Lowest level of a polyomino of 19 squares with free and repulsive walls

· · A B · ·
C D E F G H
I J K L M N
O P Q R · S

In the union of these 19 unit squares, a particle has the energy ∫|∇ψ|² + ∮αψ², so that ∂ψ/∂n + αψ = 0 on the boundary. Here α = 2 along the top of CD; and α = 0 (free, or Neumann) on every other wall. Bound the lowest eigenvalue λ, in the continuum. How does λ respond to a change of one wall?

Bounds are rounded outwards (lower ones down, upper ones up). Gaps come from the printed bounds.

A constant ψ gives λ ≤ (2×2)/19 = 4/19. Along a straight run of squares, the energy per unit probability is at least the lowest level of an interval with the same length and end coefficients.

direction | runs | length | α at the ends | level ≥
along x | AB | 2 | 0, 0 | 0
along x | CDEFGH, IJKLMN | 6 | 0, 0 | 0
along x | OPQR | 4 | 0, 0 | 0
along x | S | 1 | 0, 0 | 0
along y | AEKQ, BFLR | 4 | 0, 0 | 0
along y | CIO, DJP | 3 | 0, 2 | 0.2023
along y | GM | 2 | 0, 0 | 0
along y | HNS | 3 | 0, 0 | 0

No square's two runs are cheaper than A's, so slicing gives only λ ≥ 0.

From above, try a piecewise bilinear ψ with these corner values:

 ·  · 12 13 14  ·  ·
 3  3  8 13 15 18 19
 7  8 11 14 16 18 19
10 11 12 14 16 19 20
11 12 13 15 15 20 20

Summed over A to S, ∫|∇ψ|² = (94 + 16 + 124 + 196 + 124 + 30 + 40 + 6 + 60 + 52 + 40 + 24 + 40 + 12 + 12 + 12 + 30 + 10 + 4)/6 = 463/3 and ∫ψ² = (4804 + 6814 + 1054 + 2122 + 4822 + 7584 + 10120 + 12324 + 2946 + 3994 + 5872 + 8112 + 10732 + 13002 + 4362 + 5190 + 6576 + 8104 + 14044)/36 = 66289/18. The integral of ψ² is 124/3 where α = 2. So λ ≤ 4266/66289 ≤ 0.06436.

Hersch's method gives each shared edge its own number p, and adds p∫ψ² over that edge to the energy on one side and −p∫ψ² on the other, which changes nothing in total. Each square then separates into intervals with these Robin coefficients at their ends (α at walls), and λ is at least the lowest square's level. The table gives each interval's two coefficients and its ground state, with rounded constants and coordinates measured within the square, and adds up the exact levels, each rounded down.

square | x ends: ground state | y ends: ground state | level ≥
A | (0, −0.115): cosh(0.346x) | (0.182, 0): cos(0.414(1−y)) | −0.1196 + 0.1714 = 0.0518
B | (0.115, 0): cos(0.333(1−x)) | (−0.058, 0): cosh(0.243(1−y)) | 0.1107 − 0.0592 = 0.0515
C | (0, −0.239): cosh(0.509x) | (−0.51, 2): sin(0.558(1−y) + 0.27) | −0.2594 + 0.3118 = 0.0524
D | (0.239, −0.679): cosh(0.837x + 0.29) | (−0.262, 2): sin(0.868(1−y) + 0.41) | −0.7006 + 0.7537 = 0.0531
E | (0.679, −0.161): cos(0.589x − 0.86) | (−0.105, −0.182): cosh(0.544y − 0.20) | 0.3472 − 0.2957 = 0.0515
F | (0.161, −0.145): sinh(0.0855x + 0.59) | (0.002, 0.058): cos(0.243y − 0.0082) | −0.0074 + 0.0589 = 0.0515
G | (0.145, −0.071): cos(0.249x − 0.53) | (−0.01, 0): cosh(0.100(1−y)) | 0.0621 − 0.0101 = 0.0520
H | (0.071, 0): cos(0.263(1−x)) | (−0.017, 0): cosh(0.131(1−y)) | 0.0693 − 0.0171 = 0.0522
I | (0, −0.175): cosh(0.431x) | (−0.162, 0.51): cos(0.487y + 0.32) | −0.1858 + 0.2373 = 0.0515
J | (0.175, −0.204): cosh(0.256x + 0.84) | (−0.11, 0.262): cos(0.342y + 0.31) | −0.0654 + 0.1171 = 0.0517
K | (0.204, −0.176): sinh(0.0885x + 0.46) | (−0.04, 0.105): cos(0.244y + 0.16) | −0.0079 + 0.0595 = 0.0516
L | (0.176, −0.148): sin(0.0440x + 0.24) | (0.053, −0.002): cos(0.224y − 0.23) | 0.0019 + 0.0500 = 0.0519
M | (0.148, −0.092): cos(0.204x − 0.63) | (0, 0.01): cos(0.0998y) | 0.0416 + 0.0099 = 0.0515
N | (0.092, 0): cos(0.299(1−x)) | (−0.053, 0.017): cosh(0.193(1−y) + 0.088) | 0.0892 − 0.0374 = 0.0518
O | (0, −0.098): cosh(0.318x) | (0, 0.162): cos(0.392y) | −0.1013 + 0.1536 = 0.0523
P | (0.098, −0.138): cosh(0.233x + 0.45) | (0, 0.11): cos(0.326y) | −0.0543 + 0.1060 = 0.0517
Q | (0.138, −0.11): cos(0.113x − 0.89) | (0, 0.04): cos(0.199y) | 0.0127 + 0.0394 = 0.0521
R | (0.11, 0): cos(0.326(1−x)) | (0, −0.053): cosh(0.232y) | 0.1060 − 0.0540 = 0.0520
S | (0, 0): 1 | (0, 0.053): cos(0.228y) | 0.0520

Hence λ ≥ 0.0515, set by B, E, F, I and M. Subdividing tightens this. Each row below uses the optimal p on its grid for the lower bound, and Rayleigh–Ritz with piecewise biquadratic functions for the upper one. Graded parts grow as 1:3:5:… from both ends.

parts per side | numbers p | functions | lower | upper | gap/upper | time
1 | 27 | 99 | 0.0519 | 0.0582 | 11% | 6 ms
2 equal | 130 | 349 | 0.0546 | 0.0574 | 4.9% | 10 ms
4 graded | 564 | 1305 | 0.05616 | 0.05695 | 1.4% | 40 ms
8 graded | 2344 | 5041 | 0.05666 | 0.05688 | 0.39% | 0.1 s
16 graded | 9552 | 19809 | 0.056805 | 0.056860 | 0.097% | 0.6 s

With a single wall changed, the same two methods give these enclosures of λ, for six of the twelve walls.

wall | α | lower | upper
right of R | 0 → ∞ | 0.1389 | 0.1431
bottom of S | 0 → ∞ | 0.1070 | 0.1073
left of CIO | 0 → ∞ | 0.08366 | 0.08377
bottom of M | 0 → ∞ | 0.1942 | 0.1989
left of A | 0 → ∞ | 0.09686 | 0.09752
top of AB | 0 → ∞ | 0.1124 | 0.1125